Building a superpotential for a charge with two screening lengths, one function at a time

In the continuum in three dimensions, H = −½∇² + V(r) in atomic units, with V(r) = −(30e^(−r) + 2e^(−10r))/r. Bound the lowest level E with ℓ = 0 and with ℓ = 1 by factorizing H. Errors are relative to the binding energy.

Bounds are rounded outwards (lower ones down, upper ones up). Errors come from the printed numbers, unless stated otherwise.

For ℓ = 0 and any φ(r), let A = d/dr − 1/r + φ. On reduced radial functions H = ½A†A + L, where L = V + ½(φ′ + 2φ/r − φ²), so E ≥ inf L (Barta), as A†A ≥ 0. If the solution of Au = 0 has a finite norm and energy, it gives the upper bound ⟨L⟩. Maximizing inf L is a convex problem. Of 27 candidate terms, each step adds the one that does best and can be rounded and proved in interval arithmetic, with near ties going to the shorter formula. A few of the others, picked by rank, are compared with it, using unrounded and uncertified optima. The tables give each step's bounds, L at a few radii, and the time to round and prove the lower bound. Errors are measured from the middle of the node count's interval.

1. Alone, a constant leaves an error of 9.7%. Using 1/(0.2 + r) instead would make it 1.5 times as large, and using e^(−5r) instead would make it 1.7 times as large. With φ = 32, L = 32/r − 512 − 30e^(−r)/r − 2e^(−10r)/r ≥ −512, tightest at r = ∞. Here u = r exp(−32r).
2. Adding 1/(0.2 + r) removes 96% of the error. That gain would be 99% as large with e^(−5r), 54% with 1/r and under 1% with r e^(−25r²). With φ = 30.6 + 0.3/(0.2 + r), L = 30.6/r − 468.18 + 0.3/(r(0.2 + r)) − 9.18/(0.2 + r) − 0.195/(0.2 + r)² − 30e^(−r)/r − 2e^(−10r)/r ≥ −468.2, tightest at r ≈ 0.026 and ∞. Here u = r (0.2 + r)^(−0.3) exp(−30.6r).
3. Adding r e^(−5r) removes 99% of the error. That gain would be 92% as large with r e^(−25r²), 75% with r/√(0.0025 + r²) and under 1% with 1/r. With φ = 30.54 + 0.2927/(0.2 + r) + 4.008r e^(−5r), L = 30.54/r − 466.3458 + 0.2927/(r(0.2 + r)) − 8.939058/(0.2 + r) − 0.189186645/(0.2 + r)² − 30e^(−r)/r + 6.012e^(−5r) − 132.42432r e^(−5r) − 1.1731416r e^(−5r)/(0.2 + r) − 2e^(−10r)/r − 8.032032r²e^(−10r) ≥ −466.592, tightest at r ≈ 0.020 and 0.071.
4. Adding r e^(−50r) removes 44% of the error. That gain would be 93% as large with r/√(0.0004 + r²). With φ = 30.547 + 0.2906/(0.2 + r) + 4.005r e^(−5r) + 0.27r e^(−50r), φ′ = −7.265/(1 + 5r)² + 4.005(1 − 5r)e^(−5r) + 0.27(1 − 50r)e^(−50r) and L ≥ −466.582, tightest at r ≈ 0.022 and 0.069.

A validated node count gives −466.569342 < E < −466.569341.
step | lower | error | upper | error | L(0.005) | L(0.021) | L(0.042) | L(0.074) | L(0.1) | time
1 | −512 | 9.7% | −466.5601 | 0.0020% | −463 | −464 | −466 | −469 | −471 | 6 ms
2 | −468.2 | 0.35% | −466.5659 | 0.00074% | −455.5 | −468.0 | −467.6 | −465.4 | −463.8 | 50 ms
3 | −466.592 | 0.0049% | −466.5693346 | 1.5×10⁻⁶% | −466.269 | −466.590 | −466.578 | −466.591 | −466.549 | 0.1 s
4 | −466.582 | 0.0027% | −466.5693349 | 1.4×10⁻⁶% | −466.537 | −466.582 | −466.576 | −466.581 | −466.542 | 0.2 s

Refitting without one term multiplies the final unrounded error by 160 (a constant), 3700 (1/(0.2 + r)), 73 (r e^(−5r)) and 1.8 (r e^(−50r)). At step 3 the dual optimum (uncertified), the lowest-energy distribution that these terms can't rule out, puts probabilities 0.47 and 0.53 at r ≈ 0.0192 and 0.0720. Its ⟨r⟩ ≈ 0.0472 and ⟨V⟩ ≈ −973 compare with the true 0.0471 and −975.

For ℓ = 1, L = V + ½(φ′ + 4φ/r − φ²).

1. Alone, 1/(0.5 + r) leaves an error of 13%. Using e^(−2r) instead would make it 1.3 times as large, and using 1/√r instead would make it 3.2 times as large. With φ = 10/(0.5 + r), L = 20/(r(0.5 + r)) − 55/(0.5 + r)² − 30e^(−r)/r − 2e^(−10r)/r ≥ −101.3, tightest at r ≈ 0.13. Here u = r² (0.5 + r)⁻¹⁰.
2. Adding r/(0.25 + r²) removes 97% of the error. That gain would be 99% as large with a constant. With φ = 8.13/(0.5 + r) + 5.43r/(0.25 + r²), L = 16.26/(r(0.5 + r)) + 13.575/(0.25 + r²) − 37.11345/(0.5 + r)² − 44.1459r/((0.5 + r)(0.25 + r²)) − 30e^(−r)/r − 20.17245r²/(0.25 + r²)² − 2e^(−10r)/r ≥ −90.07, tightest at r ≈ 0.078 and 0.22. Here u = r² (0.25 + r²)^(−2.715) (0.5 + r)^(−8.13).
3. Adding a constant removes 81% of the error. That gain would be 57% as large with r e^(−100r²). With φ = 2/(0.5 + r) + 0.76r/(0.25 + r²) + 12.008, L = 24.016/r − 72.096032 + 4/(r(0.5 + r)) − 24.016/(0.5 + r) + 1.9/(0.25 + r²) − 9.12608r/(0.25 + r²) − 3/(0.5 + r)² − 1.52r/((0.5 + r)(0.25 + r²)) − 30e^(−r)/r − 1.0488r²/(0.25 + r²)² − 2e^(−10r)/r ≥ −89.789, tightest at r ≈ 0.17.

A validated node count gives −89.723485 < E < −89.723484.
step | lower | error | upper | error | L(0.03) | L(0.09) | L(0.15) | L(0.24) | L(0.4) | time
1 | −101.3 | 13% | −88.1 | 1.8% | 42.2 | −95.0 | −100.2 | −86.9 | −62.7 | 20 ms
2 | −90.07 | 0.39% | −89.709 | 0.016% | −85.46 | −90.03 | −89.87 | −90.00 | −84.96 | 50 ms
3 | −89.789 | 0.073% | −89.72289 | 0.00066% | −89.693 | −89.771 | −89.785 | −89.709 | −88.61 | 70 ms

At step 3 the dual optimum (uncertified), the lowest-energy distribution that these terms can't rule out, puts probabilities 0.1059 and 0.8941 at r ≈ 0.04230 and 0.1705. Its ⟨r⟩ ≈ 0.157 and ⟨V⟩ ≈ −210 compare with the true 0.162 and −210.

These factorizations alone put the excitation energy between 376.780 and 376.860.